Intermediate Hamiltonians for the Pöschl–Teller well in two dimensions

In the continuum in two dimensions, H = −∇² + V(r) (ħ = 1, mass ½), with V(r) = −240 sech²(r). Bound the lowest level E with m = 0 and with |m| = 1, by splitting off a solvable Coulomb Hamiltonian H₀ and projecting the rest on N functions. Errors, in brackets, are relative to the binding energy.

Bounds are rounded outwards (lower ones down, upper ones up), and the Sturmians' κ and Z in the safe direction. Errors come from the printed numbers.

Write H = H₀ + W with W > 0. By Cauchy–Schwarz, W ≥ Σ|i⟩(B⁻¹)ᵢⱼ⟨j| for any N functions, where Bᵢⱼ = ⟨i|1/W|j⟩. Bazley takes H₀'s lowest eigenstates, so the levels are bounded below by those of an N×N matrix, but capped at the first level of H₀ that is left out. Ritz's upper bound uses ⟨i|W|j⟩ in place of B⁻¹. Integrals and eigenvalues are enclosed in interval arithmetic, and errors are measured from the middle of a validated node count's interval. The tables give that matrix's lowest eigenvalue, the cap, and the resulting bounds.

For m = 0, −210.332184 < E < −210.332183, and the next level is between −156.4 and −156.3. The base potential −114/r leaves W = 114/r − 240 sech²(r). H₀'s levels begin −12996, −1444 and −519.84, and its first two reduced radial functions are √r e^(−114r) and (1 − 76r)√r e^(−38r). In the first, ⟨1/W⟩ ≈ 0.0000791599, whose inverse 12632.7 replaces ⟨W⟩ ≈ 25752.03. For N = 2, with normalized functions, B ≈ [[0.00007915990, −0.00002725175], [−0.00002725175, 0.0006394528]] and B⁻¹ ≈ [[12820.76, 546.3861], [546.3861, 1587.123]].
N | matrix's lowest | cap | lower | Ritz | lower, next level
1 | −363.3 | −1444 | −1444 (587%) | 12757 (6170%) | −1444 (824%)
2 | −585.2 | −519.84 | −586 (179%) | 94 (145%) | −520 (233%)
3 | −585.1 | −12996/49 | −586 (179%) | −174 (17%) | −266 (70%)
4 | −585.1 | −1444/9 | −586 (179%) | −205.2 (2.4%) | −196 (25%)
6 | −585.1 | −12996/169 | −586 (179%) | −206.2 (2.0%) | −193 (23%)
The cap sets the lower bound on E at N = 1.

Bound Coulomb states are not complete, but the Sturmians Sₙ, which are √r e^(−κr) times Laguerre polynomials orthonormal in the weight 1/r, are. With a base −Z/r, they make H₀ + κ² diagonal, with entries 2κ(n + 0.5) − Z for n = 0, 1, …. Projecting W on Sₙ/r then proves E ≥ −κ² if that diagonal plus B⁻¹ is positive, and no omitted entry is negative. Any Z ≥ 108 keeps W positive, and Z is taken about as large as the omitted entries allow. The Ritz column uses its own κ, at which −κ² is its result. For N = 1, κ = 38 and Z = 114 give the entries −76 and 0, and B⁻¹ ≈ 110.750 lifts the first to 35. For N = 2, κ = 22.8 and Z = 114 give the entries −91.2, −45.6 and 0. Then B ≈ [[0.00921894, −0.000494399], [−0.000494399, 0.0103150]], and the sum [[17.5519, 5.21249], [5.21249, 51.5960]] has determinant 880.
N | κ | Z | lower | Sturmian Ritz | time
1 | 38 | 114 | −1444 (587%) | −116 (45%) | 0.1 s
2 | 22.8 | 114 | −520 (147%) | −184 (13%) | 0.3 s
3 | 16.3 | 114 | −266 (26%) | −204.2 (2.9%) | 0.5 s
4 | 14.50352 | 130 | −210.353 (0.0099%) | −209.55 (0.37%) | 0.6 s
6 | 14.50284 | 188 | −210.33237 (0.000089%) | −210.3300 (0.0010%) | 0.9 s
From below, two Sturmians beat the best result with six bound states.

For |m| = 1, −182.007157 < E < −182.007155, and the next level is between −132.02 and −132.01. With the base −114/r, H₀'s levels begin −1444, −519.84 and −12996/49, and its first two reduced radial functions are r^(3/2) e^(−38r) and (1 − 76r/5)r^(3/2) e^(−114r/5). In the first, ⟨1/W⟩ ≈ 0.000538148, whose inverse 1858.22 replaces ⟨W⟩ ≈ 2648.83. For N = 2, with normalized functions, B ≈ [[0.000538148, −0.000253476], [−0.000253476, 0.00227039]] and B⁻¹ ≈ [[1961.37, 218.975], [218.975, 464.900]].
N | matrix's lowest | cap | lower | Ritz | lower, next level
1 | 414.2 | −519.84 | −520 (186%) | 1205 (762%) | −520 (294%)
2 | −129.1 | −12996/49 | −266 (46%) | −75 (59%) | −266 (101%)
3 | −185.802 | −1444/9 | −185.9 (2.1%) | −174.0 (4.4%) | −161 (22%)
4 | −182.563 | −12996/121 | −182.57 (0.31%) | −181.81 (0.11%) | −138.4 (4.8%)
6 | −182.0733 | −57.76 | −182.074 (0.037%) | −181.972 (0.019%) | −133.8 (1.4%)
The cap sets the lower bound on E at N = 1 and 2.

The deeper base −200/r, tuned for N = 6, has the levels −40000/9, −1600 and −40000/49. In its lowest state, ⟨1/W⟩ ≈ 0.0001571208, whose inverse 6364.53 replaces ⟨W⟩ ≈ 8649.16. For N = 2, with normalized functions, B ≈ [[0.000157121, −0.0000621384], [−0.0000621384, 0.000514265]] and B⁻¹ ≈ [[6683.92, 807.615], [807.615, 2042.11]].
N | matrix's lowest | cap | lower | Ritz | lower, next level
1 | 1920.1 | −1600 | −1600 (779%) | 4205 (2410%) | −1600 (1110%)
2 | 132.5 | −40000/49 | −817 (349%) | 251 (238%) | −817 (519%)
3 | −117.6 | −40000/81 | −494 (171%) | −91 (50%) | −494 (274%)
4 | −173.02 | −40000/121 | −331 (82%) | −166 (8.8%) | −331 (151%)
6 | −182.01553 | −1600/9 | −182.0156 (0.0046%) | −181.988 (0.011%) | −178 (35%)
The cap sets the lower bound on E at N = 1, 2, 3 and 4.

With Sturmians, the entries are 2κ(n + 1.5) − Z. For N = 1, κ = 22.8 and Z = 114 give the entries −45.6 and 0, and B⁻¹ ≈ 97.4529 lifts the first to 52. For N = 2, κ = 16.3 and Z = 114 give the entries −65.1, −32.5 and 0.1. Then B ≈ [[0.01106322, −0.001788594], [−0.001788594, 0.01386837]], and the sum [[27.2144, 11.9057], [11.9057, 41.1420]] has determinant 980.
N | κ | Z | lower | Sturmian Ritz | time
1 | 22.8 | 114 | −520 (186%) | −114 (37%) | 0.1 s
2 | 16.3 | 114 | −266 (46%) | −162 (11%) | 0.4 s
3 | 13.4985 | 121 | −182.21 (0.11%) | −178.2 (2.1%) | 0.6 s
4 | 13.49137 | 148 | −182.0171 (0.0055%) | −181.79 (0.12%) | 0.8 s
6 | 13.4910052 | 202 | −182.007222 (0.000036%) | −182.0030 (0.0023%) | 1.1 s
From below, six Sturmians beat the best result with six bound states.